Four polarized electrons on a sphere around a monopole

Four polarized electrons move on a continuous sphere of radius R = 3 bohr, pierced evenly by seven flux quanta (all Landau levels, no Zeeman term). In units of R and ħ²/mR², and with kinetic momenta π, H = Σ½πᵢ² + ΣV over six pairs, with V = 3/r along the chord r. E is the lowest level with L = 0.

Bounds are rounded outwards (lower ones down, upper ones up). Gaps come from the printed numbers.

Shells l = 7/2, 9/2, 11/2, 13/2, … have energies 1.75, 6.25, 11.75, 18.25, … This symmetry first occurs in the configuration (7/2)⁴, and has 1, 1, 4, 1, 1, 3, 2, … multiplets at kinetic energies 7, 11.5, 16, 17, 20.5, 21.5, 25, … So r ≤ 2 gives E ≥ 7 + 6 × 1.5 = 16.

In Legendre polynomials 1/r = ΣPₖ and r = 4/3 − (4/5)P₁ − (4/21)P₂ − (4/45)P₃ − (4/77)P₄ − … By exchange symmetry and angular momentum J, that state and the first of some other symmetries have these numbers of pairs.
pair | J | ⟨1/r⟩ = ⟨P₀⟩ + ⟨P₁⟩ + … | ⟨r⟩ | L = 0 | L = 5 | L = 6 | L = 8
(7/2)², antisymmetric | 0 | 1 − 7/9 + 7/15 − 7/33 + 7/99 + … = 8/15 | 32/17 | 3/2 | 0 | 1/2 | 0
(7/2)², antisymmetric | 2 | 1 − 17/27 + 49/225 − 1/99 − 7/297 + … ≈ 0.562176 | 1.79741 | 5/6 | 8/7 | 5/6 | 10/21
(7/2)², antisymmetric | 4 | 1 − 23/81 − 7/45 + 101/1089 + 7/891 + … ≈ 0.653032 | 1.58174 | 3/2 | 192/77 | 3/2 | 129/77
(7/2)², antisymmetric | 6 | 1 + 7/27 − 7/45 − 119/1089 − 7/297 + … ≈ 0.968784 | 1.16656 | 13/6 | 26/11 | 19/6 | 127/33
For L = 0, first order is 7 + 3 × (0.80000 + 0.46848 + 0.97955 + 2.09903), so E ≤ 20.042. Bazley's V ≥ Π(ΠV⁻¹Π)⁻¹Π, with Π projecting on this configuration, puts 1/⟨r⟩ for ⟨1/r⟩, giving 7 + 3 × (0.79688 + 0.46363 + 0.94832 + 1.85731) ≈ 19.198, but the untouched levels start at 11.5, so only that much is proved.

Projecting V + c on all products under a kinetic cut leaves the others above cut − 6c. For example 1/(V + 1.9) ≈ 0.232 − 0.0886P₁ − 0.0410P₂ − 0.0232P₃ − … Against Rayleigh–Ritz there, relative to the Coulomb shift 12.8:
cut | multiplets | c | lower | upper | gap | time
16 | 2 | 0 | 16.000 | 19.943 | 31% | 70 ms
25 | 11 | 0.8 | 19.787 | 19.840 | 0.41% | 0.39 s
31.5 | 26 | 1.9 | 19.805 | 19.834 | 0.23% | 1.3 s
At the last cut c = 0 would give 19.797. Altogether 19.805 ≤ E ≤ 19.834. In the trial state's main configurations, the projected (and trial) state has weight 0.977 (0.974) in (7/2)⁴, 0.015 (0.016) in (7/2)³(9/2), 0.005 (0.005) in (7/2)²(9/2)², 0.002 (0.002) in (7/2)³(11/2) and 0.001 (0.001) in (7/2)²(9/2)(11/2), and its pairs average P₁ ≈ −0.266 (−0.266), P₂ ≈ 0.021 (0.019) and P₃ ≈ −0.076 (−0.077).

The same method encloses those other symmetries' lowest levels.
symmetry | first in | first order | lowest level | against E
L = 5 | (7/2)⁴ | 7 + 3 × (0.64249 + 1.62834 + 2.28985) ≈ 20.682 | [20.272, 20.302] | 0.438 to 0.497 above
L = 6 | (7/2)⁴ | 7 + 3 × (0.26667 + 0.46848 + 0.97955 + 3.06782) ≈ 21.348 | [20.807, 20.844] | 0.973 to 1.039 above
L = 8 | (7/2)⁴ | 7 + 3 × (0.26770 + 1.09404 + 3.72835) ≈ 22.270 | [21.536, 21.579] | 1.702 to 1.774 above